The lowest energy per electron in the attractive Hubbard model on the square tube

Spin-½ electrons move on an infinite one-dimensional lattice with sites A, B, C and D in each cell. Each cell's bonds, with the far end's cell offset in brackets, are of two types:
  α (legs): A–A(1), B–B(1), C–C(1), D–D(1), with t = 1
  β (rungs): A–B, A–D, B–C, C–D, with t = 0.5
Each site has four bonds.

  H = −Σ_bonds t T_ij + Σ_sites U d_i,

with T_ij = Σ_σ (c†_iσ c_jσ + h.c.), n_i = n_i↑ + n_i↓ and d_i = n_i↑ n_i↓. Here U = −6. What is the least x = x_c for which H + xN ≥ 0 at every electron number N? Then −x_c is the infimum of the energy per electron.

Bounds are rounded outwards (lower ones down, upper ones up), and Lanczos's values of Δ up; a tiny safety margin can shift even round values. Percentages come from the printed bounds.

A lower bound on x_c. A pair of energy Δ shows that x_c ≥ −Δ/2. At wave number k the one-electron levels solve ε⁴ + (8 cos k)ε³ + (11 + 12 cos 2k)ε² + (20 cos k + 8 cos 3k)ε + 4 + 6 cos 2k + 2 cos 4k = 0. Apply c†_A↑ c†_A↓ + c†_B↑ c†_B↓ + c†_C↑ c†_C↓ + c†_D↑ c†_D↓, summed over the cells R with phase exp(ikR) at k = 0, to the empty lattice. Lanczos's recursion from this state has the diagonal elements −6, 0, 0, 0, 0 and squared couplings 10, 10, 11.52, 736/75. Two vectors give Δ = −3 − √(9 + 10) ≤ −7.3588, and further ones −7.5932, −7.6576 and −7.6745.
A larger basis has every configuration, up to translation, that H reaches in a few steps from a pair within one site. With 144 of them, the lowest Δ is about −7.678 at k = 0, −7.596 at π/6, −7.365 at π/3, −7.038 at π/2, −6.695 at 2π/3, −6.431 at 5π/6 and −6.332 at π. At k = 0 the proved bounds are:
steps | configurations | x_c is at least
1 | 20 | 3.6794
2 | 48 | 3.8006
3 | 80 | 3.8303
4 | 112 | 3.8374
6 | 176 | 3.8393
Going on to 368 configurations adds nothing at this precision.
One electron at k = 0 has energy at most −3.0000, so x_c ≥ 3, which is no better.

An upper bound. Spread the terms of one cell of H + xN over equivalent places in a cluster operator h, or in several (I, II, …). The whole is then a positive sum of symmetric copies of these, so if the empty state is lowest in each, it is an exact ground state. The table has the least x for which this was proved, with each type of term's total shared equally and with the shares optimized. In equal sharing, each of several clusters counts once for every symmetric copy that it has per cell. All sites are equivalent. Sites are named by position, so B1 is site B of cell 1.
row | sites | bonds | equal weights | optimized | excess over 3.8393 | seconds
(a) | A0 A1; A0 B0 | 1α; 1β | 5.773 | 4.855 | 26% | <0.1
(b) | A0 B0 A1 | 1α 1β | 5.037 | 4.502 | 17% | <0.1
(c) | A0 B0 A1 B1 | 2α 2β | 4.393 | 4.393 | 14% | <0.1
(d) | A0 A1 B1 A2 | 2α 1β | 4.939 | 4.303 | 12% | <0.1
(e) | A0 B0 A1 B1 A2 | 3α 2β | 4.481 | 4.217 | 9.8% | 0.2
(f) | A0 A1 B1 D1 A2 | 2α 2β | 5.377 | 4.187 | 9.1% | 0.2
(g) | A0 B0 A1 B1 A2 B2 | 4α 3β | 4.335 | 4.145 | 8.0% | 0.3
(h) | A0 B0 A1 B1 C1 B2 | 3α 3β | 4.791 | 4.137 | 7.8% | 0.5
(i) | A0 B0 A1 B1 A2 B2 A3 | 5α 3β | 4.391 | 4.094 | 6.6% | 2
(j) | A0 B0 C0 A1 B1 C1 B2 | 4α 4β | 4.514 | 4.101 | 6.8% | 1
(k) | A0 B0 C0 D0 A1 B1 C1 D1 | 4α 8β | 4.233 | 4.233 | 10% | 3
(l) | A0 B0 A1 B1 C1 D1 A2 B2 | 4α 6β | 4.751 | 4.051 | 5.5% | 4

Row (a), with sites numbered from 1 as listed, has bonds α 12 in I and β 12 in II. At x = 4.86, take
  h on I = −4 T_12 − 15.999(d_1 + d_2)/2 + 12.956(n_1 + n_2)/2.
  h on II = −2 T_12 − 8.001(d_1 + d_2)/2 + 6.484(n_1 + n_2)/2.
With 1, 2, … electrons the lowest levels are all positive: about 2.48, 0.01, 7.43, 9.91 on I; 1.24, 0.01, 3.73, 4.97 on II. So x_c ≤ 4.86. The table's 4.855 has a separate certificate, not shown, with less rounded coefficients.

Row (b) has bonds α 13, β 12. At x = 4.51, take
  h = −4 T_13 − 2 T_12 − 17.778 d_1 + 1.04 d_2 − 7.262 d_3 + 11.903 n_1 + 0.453 n_2 + 5.684 n_3.
The levels are all positive: about 0.01, 0.02, 0.93, 2.29, 9.66, 12.08. So x_c ≤ 4.51. The table's 4.502 has a separate certificate.

Row (f) has bonds α 12 25, β 23 24. At x = 4.19, take
  h = −4(T_12 + T_25)/2 − 2(T_23 + T_24)/2 − 5.616(d_1 + d_5)/2 − 16.722 d_2 − 1.662(d_3 + d_4)/2 + 4.504(n_1 + n_5)/2 + 10.737 n_2 + 1.519(n_3 + n_4)/2.
The levels are all positive: about 0.42, 0.006, 0.61, 0.65, 1.48, 1.48, 2.85, 2.79, 8.52, 9.52. So x_c ≤ 4.19. The table's 4.187 has a separate certificate.

Row (g) has bonds α 13 24 35 46, β 12 34 56. At x = 4.15, take
  h = −4(T_13 + T_24 + T_35 + T_46)/4 − 0.32(T_12 + T_56)/2 − 1.68 T_34 − 5.478(d_1 + d_2 + d_5 + d_6)/4 − 18.522(d_3 + d_4)/2 + 4.554(n_1 + n_2 + n_5 + n_6)/4 + 12.046(n_3 + n_4)/2.
The levels are all positive: about 0.46, 0.007, 0.72, 0.55, 1.33, 1.23, 2.04, 2.07, 4.29, 4.62, 8.42, 9.20. So x_c ≤ 4.15. The table's 4.145 has a separate certificate.

Row (l) is best, and equal weights reach only 4.233. Result: 3.8393 ≤ x_c ≤ 4.051. So no larger complex can lie more than 0.2117 per electron below the best of the trial states. The upper bound comes from row (l), by a separate certificate that is not shown.